A four-state model of the valence population of B in BP, bounded by hand

BP has a bond of 1.66 Å, with z pointing from B to P. Take the Coulomb Hamiltonian Ĥ of 8 electrons (12 more are frozen) in 8 orbitals: 5σ² 6σ² 2π⁴ of Hartree–Fock (RHF) in cc-pVTZ, and the 4 virtual combinations closest to the STO-3G space. A is the valence population of B, the number of electrons in its atomic orbitals. Atomic orbitals are the valence STO-3G functions, projected on the active orbitals and Löwdin-orthogonalized.

Keep only the RHF determinant Φ and the normalized parts 2π² → 3π² of ĤΦ, 2π → 3π of AΦ and 6σ 2π → 7σ 3π of ĤΦ. In that order, rounding defines a finite model. With rows separated by semicolons, the energy above Φ's, in 0.01 Eh, is
H = [0, 21, 0, 17; 21, 87, 9, 18; 0, 9, 51, 4; 17, 18, 4, 82],
and A = 3.1009 + 0.01B, with
B = [0, 0, 99, 0; 0, 34, 119, 0; 99, 119, 17, 44; 0, 0, 44, 61].
Enclose ⟨B⟩ in the lowest eigenvector ψ of H, whose eigenvalue is E₀. Bounds are rounded outwards.

The bounds on s² and 2sΔ, and the second proof's energy U, are rounded up before they are used. Widths and the percentage come from the printed numbers.

Without its first row and column, H has Gershgorin discs that start at 87 − 9 − 18 = 60, 51 − 9 − 4 = 38 and 82 − 18 − 4 = 60. By interlacing, its second eigenvalue is at least β = 38. The discs of B give −245 ≤ B ≤ 279. A trial vector with mean energy U and variance σ² is within an angle of ψ whose sine s obeys s² ≤ σ²/(σ² + (β − U)²). If B has mean b and variance Δ² in it, splitting ψ along and across it gives b − 2sΔ − s²(b + 245) ≤ ⟨B⟩ ≤ b + 2sΔ + s²(279 − b).

Φ itself has U = b = 0, σ² = 21² + 17² = 730 and Δ² = 99² = 9801. So s² ≤ 730/(730 + 38²) ≈ 0.336, 2sΔ ≤ 115, and ⟨B⟩ lies in [−198, 209].

First-order perturbation theory gives (1, −21/87, 0/51, −17/82), and 20 times that rounds to v = (20, −5, 0, −4). Then v·v = 441, Hv = (−173, −87, −61, −78) and Bv = (0, −170, 1209, −244), so U = −2713/441 ≈ −6.1519, σ² = 47303/441 − U² ≈ 69.417, b = 1826/441 ≈ 4.141 and Δ² = 1550117/441 − b² ≈ 3498. So s² ≤ 69.417/(69.417 + 44.152²) ≈ 0.0344, 2sΔ ≤ 22.0, and ⟨B⟩ lies in [−27, 36].

Correcting each entry but the first by its residual over H_ii − U gives (20, −5 + 117.8/93.2, 61/57.2, −4 + 102.6/88.2), and 5 times that rounds to v = (100, −19, 5, −14). Then v·v = 10582, Hv = (−637, 240, 28, 230) and Bv = (495, −51, 7108, −634), so U = −71340/10582 ≈ −6.74164, σ² = 517053/10582 − U² ≈ 3.4119, b = 94885/10582 ≈ 8.967 and Δ² = 51173246/10582 − b² ≈ 4755. So s² ≤ 3.4119/(3.4119 + 44.742²) ≈ 0.00171, 2sΔ ≤ 5.71, and ⟨B⟩ lies in [2, 16].

A second proof needs no gap. If H + λB − L is positive, its mean in ψ gives λ⟨B⟩ ≥ L − E₀ ≥ L − U, with U = −6.741 from the last v. Each L is just under the lowest eigenvalue of H + λB, found numerically, at the best of 12 round λ of each sign. For λ = 0.02 and L = −6.646 that matrix is [6.646, 21, 1.98, 17; 21, 94.326, 11.38, 18; 1.98, 11.38, 57.986, 4.88; 17, 18, 4.88, 89.866]. Eliminating from the last row up, exactly but shown rounded, leaves [3.4301, 17.5949, 1.0568; 17.5949, 90.7206, 10.4025; 1.0568, 10.4025, 57.721], then [3.4108, 17.4045; 17.4045, 88.8459], and finally 3.4108 − 17.4045²/88.8459 ≈ 0.001. All pivots are positive, so ⟨B⟩ ≥ (−6.646 + 6.741)/0.02 = 4.75.

For λ = −0.02 and L = −6.964 that matrix is [6.964, 21, −1.98, 17; 21, 93.284, 6.62, 18; −1.98, 6.62, 57.624, 3.12; 17, 18, 3.12, 87.744]. Eliminating from the last row up, exactly but shown rounded, leaves [3.6703, 17.5126, −2.5845; 17.5126, 89.5914, 5.98; −2.5845, 5.98, 57.5131], then [3.5542, 17.7813; 17.7813, 88.9697], and finally 3.5542 − 17.7813²/88.9697 ≈ 0.0005. All pivots are positive, so ⟨B⟩ ≤ (−6.964 + 6.741)/(−0.02) = 11.15.

The second proof's interval is 2.2 times narrower than the first proof's best. Together they put ⟨B⟩ in [4.75, 11.15], and this model's ⟨A⟩ in [3.1484, 3.2124]. Diagonalization (uncertified) gives E₀ = −6.772, a second eigenvalue of 49.2 against β = 38, and ⟨B⟩ = 7.985, of whose size the width is 80%. With all ¹A₁ states of these orbitals, ⟨A⟩ would be 3.170; the bounds cover neither the truncation nor the rounding.